Delsarte–Yudin bounds for 31 axes on ℝP³ with the flat-topped repulsion exp(−(r/0.6)⁴)

N = 31 undirected axes in ℝ⁴ act as classical particles. Two at an angle θ have the distance r = sin θ. (As unit quaternions they are orientations of a rigid body, and θ is half the rotation angle.) The energy E sums exp(−(r/0.6)⁴) over all 465 pairs, and E₀ is its minimum. Particles may coincide.

Bounds are rounded outwards (lower ones down, upper ones up). Gaps and the slack on the trial come from the printed bounds, and shares of the slack are rounded so that they add up.

Write exp(−(r/0.6)⁴) as f(t), with t = cos²θ. The zonal polynomials of ℝP³ are P₁ = (4t − 1)/3, P₂ = (16t² − 12t + 1)/5, P₃ = (64t³ − 80t² + 24t − 1)/7, P₄ = (256t⁴ − 448t³ + 240t² − 40t + 1)/9, P₅ = (1024t⁵ − 2304t⁴ + 1792t³ − 560t² + 60t − 1)/11, … By the addition theorem, each structure factor S_k = 1 + (2/31) Σ_pairs P_k(t) is a sum of squares. For h = Σ c_k P_k,
E = 480.5 c₀ − 15.5 h(1) + Σ_pairs (f − h) + 15.5 Σ_(k≥1) c_k S_k,
so E₀ ≥ 480.5 c₀ − 15.5 h(1) if h ≤ f and c₁, c₂, … ≥ 0. Numerically f = 0.101 + 0.557 P₁ + 0.523 P₂ + 0.0586 P₃ − 0.169 P₄ − 0.0926 P₅ + 0.00263 P₆ + … The negative P₄ term rules out h = f.

Linear programs find h, and interval arithmetic proves h ≤ f. The dual optimum (uncertified) gives a particle w partners at each contact point t, and its first negative S_k shows the least degree worth trying next.
degree | t (w) with w ≥ 0.01 | f(t) | lower bound | next S_k ≤ −0.002 (k ≤ 20) | seconds
1 | 0.225 (30) | 0.01 | 4.5 | S₂ = −4.3 | 0.03
2 | 0 (14.2), 0.426 (15.8) | 0.0004, 0.079 | 19.41 | S₃ = −1.8 | 0.03
3 | 0 (12.9), 0.375 (16.5), 1 (0.55) | 0.0004, 0.049, 1 | 21.19 | S₅ = −0.70 | 0.03
5 | 0.008 (13.6), 0.386 (15.9), 1 (0.51) | 0.001, 0.055, 1 | 21.41 | – | 0.03

The best of 300 descents puts the particles on 21 sites, to within r = 0.02: 10 sites holding 2 and 11 sites holding 1. Between sites t runs from 0 to 0.544. Its S_k start 0.018, 0.071, 0.65, 4.1, 0.36, 1.4. Its verified energy gives 21.41 ≤ E₀ ≤ 23.62. Random positions average 46.94, so the correlation energy (the amount that the upper bound saves) is 23.32. Relative to the correlation energy, the gap is 82% at degree 1, 18% at 2, 10% at 3 and 9.5% at 5.

A short certificate is exactly
h = 0.0763 + 0.435 P₁ + 0.405 P₂ + 0.083 P₃,
with h ≤ f proved on 14 subintervals. It has h(1) = 0.9993 against f(1) = 1, so E₀ ≥ 21.17. Its slack on the trial is 2.45. From unrounded values, the S_k supply 57.7% of that, including S₁ (5.0%), S₂ (18.3%) and S₃ (34.4%). The table shares out the rest, assigning the trial's pairs to the nearest local minimum of f − h.
t | P₁, P₂, P₃ | f | h | pairs | share of slack
0 | −0.333, 0.2, −0.143 | 0.0004 | 0.0004 | 207 | 13.4%
0.375 | 0.167, −0.25, 0.018 | 0.0491 | 0.0490 | 248 | 28.6%
1 | 1, 1, 1 | 1.0000 | 0.9993 | 10 | 0.3%

The same h gives E₀ ≥ 0.03815N² − 0.49965N for every N.
N | lower | trial's sites × occupancy | upper
29 | 17.59 | 7×2 + 15×1 | 19.95
30 | 19.34 | 9×2 + 12×1 | 21.68
31 | 21.17 | 10×2 + 11×1 | 23.62
32 | 23.07 | 11×2 + 10×1 | 25.67
33 | 25.05 | 12×2 + 9×1 | 27.58

Must particles come close? If all pairs have r ≥ r₀, h ≤ f is only needed there, and degree 20 gives E ≥ 21.67 for r₀ = 0.1, E ≥ 22.40 for r₀ = 0.2 and E ≥ 23.69 for r₀ = 0.3. The last exceeds the upper bound, so every ground state has a pair with r < 0.3.